Pairing of 9 active neutrons in orbits of a spherical Nilsson potential: quasi-spin bounds

Above a frozen core, the model keeps three levels (0d3/2, 0f7/2, 1p3/2) at ε = 0, 4.8, 7.4 MeV, with room for 2, 4, 2 time-reversed pairs. Of the 9 neutrons, one in 0d3/2 stays unpaired (seniority 1), and its fixed energy 0 is left out. With p_j pairs in level j, and S₊ = Σ S_j₊ creating a pair in any state,
H = 9.6 p₂ + 14.8 p₃ − G S₊S₋, G = 3 MeV.
Bound the lowest energy E in this sector.

Bounds are rounded outwards (lower ones down, upper ones up), and the terms that go into them to the safe side. Gaps come from the printed numbers, unless stated otherwise.

Blocking leaves Ω = 1, 4, 2 places for 4 pairs. The levels are quasi-spins 1/2, 2, 1, with S_j₊S_j₋ = p_j(Ω_j − p_j + 1). The Fermi sea p = (1, 3, 0) gives E ≤ 28.8 − 3·(1·1 + 3·2) = 7.8. The total quasi-spin is ≤ 7/2, so its Casimir gives S₊S₋ ≤ 4·4 = 16 and E ≥ 28.8 − 3·16 = −19.2. The state φ that attains 16 fills each level to 4/7, and has energy (4/7)·68 − 48 ≤ −9.14.

Cauchy–Schwarz. Here the hole ordering S₊S₋ = S₋S₊ + 1 does better. With weights w = 0.14, 0.53, 0.33 of sum 1, S₋S₊ ≤ Σ S_j₋S_j₊/w_j, so H ≥ Σ f_j(p_j) − 3 with convex f_j:
f₁ = −(3/0.14)(p + 1)(1 − p), increments 21.43
f₂ = 9.6 p − (3/0.53)(p + 1)(4 − p), increments −1.72, 9.60, 20.92, 32.24
f₃ = 14.8 p − (3/0.33)(p + 1)(2 − p), increments 14.80, 32.98
The 4 smallest increments end at 20.92 (next: 21.43) and give p = (0, 3, 1), so E ≥ −21.429 + 6.158 − 3.382 − 3 ≥ −21.66.

Schur complement. The state φ draws 4 of 7 places without replacement, so its energy variance is (4·3/6)·[806.72/7 − (68/7)²] ≤ 41.757. Orthogonal to φ the quasi-spin is ≤ 5/2, so S₊S₋ ≤ 3·3 and H ≥ 28.8 − 3·9 = 1.8. With φ's energy rounded down, the lower root of (−9.143 − E)(1.8 − E) = 41.757 gives E ≥ −12.14.

Two-level pieces. Write H as a sum of two pieces, each with one step of the spectrum and a share of G, so that E is at least the sum of their minima. With q pairs above level k, a piece is tridiagonal in q, for two quasi-spins that Perron–Frobenius makes maximal.
k | piece | quasi-spins | q | lowest ≥
1 | 9.6 q − 1.53 S₊S₋ | 1/2, 3 | 3 to 4 | 6.789
2 | 5.2 q − 1.47 S₊S₋ | 5/2, 1 | 0 to 2 | −18.676
Piece 1 has diagonal (8.91, 20.04) and off-diagonal −1.53·(√12). Shifted by −6.789, its pivots are 2.12, 0.0069 > 0.
Piece 2 has diagonal (−11.76, −10.97, −4.3) and off-diagonal −1.47·(4, √18). Shifted by 18.676, its pivots are 6.92, 2.71, 0.0062 > 0.
Summing both, E ≥ −11.89.

Barta. No off-diagonal element of H is positive, so E is at least the least local energy Hψ/ψ of any ψ > 0. With the amplitude Π x_j^p_j on each placement of the 4 pairs, Hψ/ψ = Σ 2ε_j p_j − G[4 + (Σ p_j/x_j)(Σ (Ω_j − p_j) x_j)]. For x = 1, 0.674, 0.52, the five lowest of the 6 fillings p and the highest are
(1, 3, 0): 28.8 − 3·(4 + 5.4511·1.714) ≥ −11.230
(1, 1, 2): 39.2 − 3·(4 + 6.32984·2.022) ≥ −11.197
(0, 2, 2): 48.8 − 3·(4 + 6.8136·2.348) ≥ −11.195
(1, 2, 1): 34 − 3·(4 + 5.8905·1.868) ≥ −11.011
(0, 3, 1): 43.6 − 3·(4 + 6.3742·2.194) ≥ −10.355
(0, 4, 0): 38.4 − 3·(4 + 5.9348·2.04) ≥ −9.921
So E ≥ −11.230.

The projected BCS state (S₁₊ + 0.66 S₂₊ + 0.51 S₃₊)⁴|blocked⟩/4! has a squared norm of about 1.33, the t⁴ coefficient of (1 + t) (1 + 0.4356 t)⁴ (1 + 0.2601 t)². It has ⟨p⟩ ≈ 0.785, 2.34, 0.870 and, from unrounded values, Σ 2ε_j⟨p_j⟩ ≤ 35.39028 and ⟨S₊S₋⟩ ≥ 15.455281, so E ≤ 35.39028 − 3·15.455281 ≤ −10.9755. Barta's least and greatest local energies Hψ/ψ for a converged ψ > 0 (6 components, 10 ms) give −10.9769 ≤ E ≤ −10.9768, with ⟨p⟩ ≈ 0.786, 2.34, 0.871. That upper bound is a gain of 18.7768 MeV on the sea, of which this projected state misses 0.0069%.

The column G = 3 gives the gap from each lower bound above to −10.9768, as a share of that gain. The other two use their own gains, and retuned, unrounded bounds.
method | G = 0.75 | G = 3 | G = 12 | time
Casimir | 254% | 44% | 9.7% | <1 ms
Cauchy–Schwarz | 147% | 57% | 50% | 40 ms
Schur | 214% | 6.2% | 0.071% | <1 ms
two-level pieces | 51% | 4.9% | 0.28% | 6 ms
Barta | 18% | 1.3% | 0.073% | 9 ms